Ground-space overlaps and the gap of a qubit chain with a matrix-product ground state

On an infinite chain with the states |0⟩, |1⟩, Ω has amplitudes ⋯A(s₁)A(s₂)⋯, where
A(0) = [[1,−1], [−1,1]]
A(1) = [[2,1], [−1,1]]
In H = Σhᵢ, each h projects 3 adjacent sites on the kernel of their density matrix in Ω. Bound the bulk gap Δ.

All bounds are rounded outwards (lower ones down, upper ones up). Percentages come from the printed bounds.

The entries of A(s₁)A(s₂)A(s₃) give the 3-site states that occur in Ω:
(1,1): 4|000⟩ + 6|001⟩ + 3|010⟩ + 6|011⟩ + 2|100⟩ + 3|101⟩ + 3|111⟩
(1,2): −4|000⟩ − 3|010⟩ + 3|011⟩ − 2|100⟩ + 6|111⟩
(2,1): −4|000⟩ − 6|001⟩ − 3|010⟩ − 6|011⟩ − 4|100⟩ − 6|101⟩ − 3|110⟩ − 6|111⟩
(2,2): 4|000⟩ + 3|010⟩ − 3|011⟩ + 4|100⟩ + 3|110⟩ − 3|111⟩
They span 4 of 8 dimensions. Products of length 2 span all 2×2 matrices and 3 sites have exactly 4 zero-energy states. So on any longer stretch those differ only by their end indices, and Ω is the infinite chain's only one.

Lower bounds. Let εₘ be the least nonzero level of m consecutive terms with open ends. Terms more than 2 apart commute, so their products are ≥ 0, and ‖h‖ ≤ 1. Squaring the block and adding its translates, as Knabe did, then gives Δ ≥ (mεₘ − 2²)/(m − 2), which no length below makes positive. A semidefinite program also finds a γ for which H² − γH splits into positive m-term pieces and positive distant products, so Δ ≥ γ.
m | largest matrix | εₘ ≥ | unknowns in the program | γ | seconds
3 | 32 | 0.1137 | 78 | fails (≈ −0.080) | 0.02
4 | 64 | 0.0841 | 406 | 0.0418 | 0.1
5 | 128 | 0.0702 | 1830 | 0.0509 | 2
6 | 256 | 0.0629 | 7750 | 0.05204 | 67
7 | 512 | 0.0589 | – | not run | 0.2
8 | 1024 | 0.0567 | – | not run | 1

The transfer map E(X) = ΣA(s)XA(s)ᵀ is [[5,1,1,2], [−3,3,0,0], [−3,0,3,0], [2,−2,−2,2]] on X₁₁,X₁₂,X₂₁,X₂₂. From (x − 3)(x − 6)(x² − 4x + 9) = 0 its top eigenvalue is λ = 6, with left eigenvector L = diag(2, 1) and right R = [[2,−2], [−2,3]]. The next in modulus is 3, so the correlation length is 1.44.

Inner products of n-site ground states are entries of Eⁿ:
E²: [[23,4,4,14], [−24,6,−3,−6], [−24,−3,6,−6], [26,−8,−8,8]]
E³: [[119,7,7,74], [−141,6,−21,−60], [−141,−21,6,−60], [194,−14,−14,68]]
E⁴: [[701,−8,−8,386], [−780,−3,−84,−402], [−780,−84,−3,−402], [1190,16,16,524]]
E⁵: [[4325,−95,−95,2174], [−4443,15,−228,−2364], [−4443,−228,15,−2364], [6902,190,190,3428]]
They fix δ = ‖G_XY G_YZ − G_XYZ‖, where G projects on the zero-energy states of adjacent stretches X, Y, Z. Following Fannes, Nachtergaele and Werner, cover the chain by blocks XY of m terms, s = |X| = |Z| sites apart. Each is at least εₘ(1 − G), and those projectors add up to an operator with gap at least 1 − 2δ. Averaging over the s placements gives Δ ≥ (s/m)εₘ(1 − 2δ):
3+2+3 sites: δ ≤ 0.757, no bound
3+3+3 sites: δ ≤ 0.43, Δ ≥ (3/4)·0.0841·0.14 ≥ 0.00883
4+3+4 sites: δ ≤ 0.43, Δ ≥ (4/5)·0.0702·0.14 ≥ 0.00786
4+4+4 sites: δ ≤ 0.194, Δ ≥ (4/6)·0.0629·0.612 ≥ 0.0256
5+4+5 sites: δ ≤ 0.191, Δ ≥ (5/7)·0.0589·0.618 ≥ 0.0260
5+5+5 sites: δ ≤ 0.0738, Δ ≥ (5/8)·0.0567·0.8524 ≥ 0.0302
Nachtergaele's martingale method instead sorts an excitation by the leftmost site Z at which it leaves the ground space. If YZ has n sites and m terms, X is infinite and δ√n < 1, then Δ ≥ εₘ(1 − δ√n)²/m:
∞+4+1 sites: δ ≤ 0.199, δ√5 ≤ 0.445, Δ ≥ 0.1137·0.555²/3 ≥ 0.0116
∞+5+1 sites: δ ≤ 0.119, δ√6 ≤ 0.292, Δ ≥ 0.0841·0.708²/4 ≥ 0.0105
∞+6+1 sites: δ ≤ 0.0564, δ√7 ≤ 0.15, Δ ≥ 0.0702·0.85²/5 ≥ 0.0101
∞+7+1 sites: δ ≤ 0.0211, δ√8 ≤ 0.06, Δ ≥ 0.0629·0.94²/6 ≥ 0.00926
∞+8+1 sites: δ ≤ 0.00826, δ√9 ≤ 0.025, Δ ≥ 0.0589·0.975²/7 ≥ 0.00799
∞+9+1 sites: δ ≤ 0.005, δ√10 ≤ 0.016, Δ ≥ 0.0567·0.984²/8 ≥ 0.00686

One site has density matrix [[9,5], [5,5]]/14. A single mode Σₓe^(ikx)(Oₓ − ⟨O⟩)Ω is orthogonal to Ω, so Δ is at most its energy f/S, where f and S are the Fourier sums over all x of ⟨O₀†HOₓ⟩ and of the connected Cₓ = ⟨O₀†Oₓ⟩. Leaving out each O that repeats a bound:
O | ⟨O⟩ | C₀, C₁, C₂ | f | k | S | Δ ≤
|0⟩⟨0| | 9/14 | 45/196, 3/196, 13/392 | 0.354 − (76/2191) cos k + 0.0609 cos 2k | 0 | 495/1372 | 1.06
|0⟩⟨1| | 5/14 | 45/196, 37/588, 61/3528 | 0.350 + (312/2191) cos k + 0.0346 cos 2k | 0 | 607/1372 | 1.20
|1⟩⟨0| | 5/14 | 101/196, 37/588, 61/3528 | 0.530 − (799/4382) cos k + 0.0609 cos 2k | 0 | 999/1372 | 0.562
Optimizing a plane wave of one tensor that replaces the A's on 1, 2, 3, 4, 5, 6 sites (4, 8, 16, 32, 64, 128 parameters, 0.09 s) gives Δ ≤ 0.0565, 0.0532, 0.05243, 0.05235, 0.05234, 0.05233 at k = 0.

So 0.05204 ≤ Δ ≤ 0.05233, a width of 0.55% of the upper bound. Overlapping blocks reach 58% of the upper bound, and the martingale method 22%.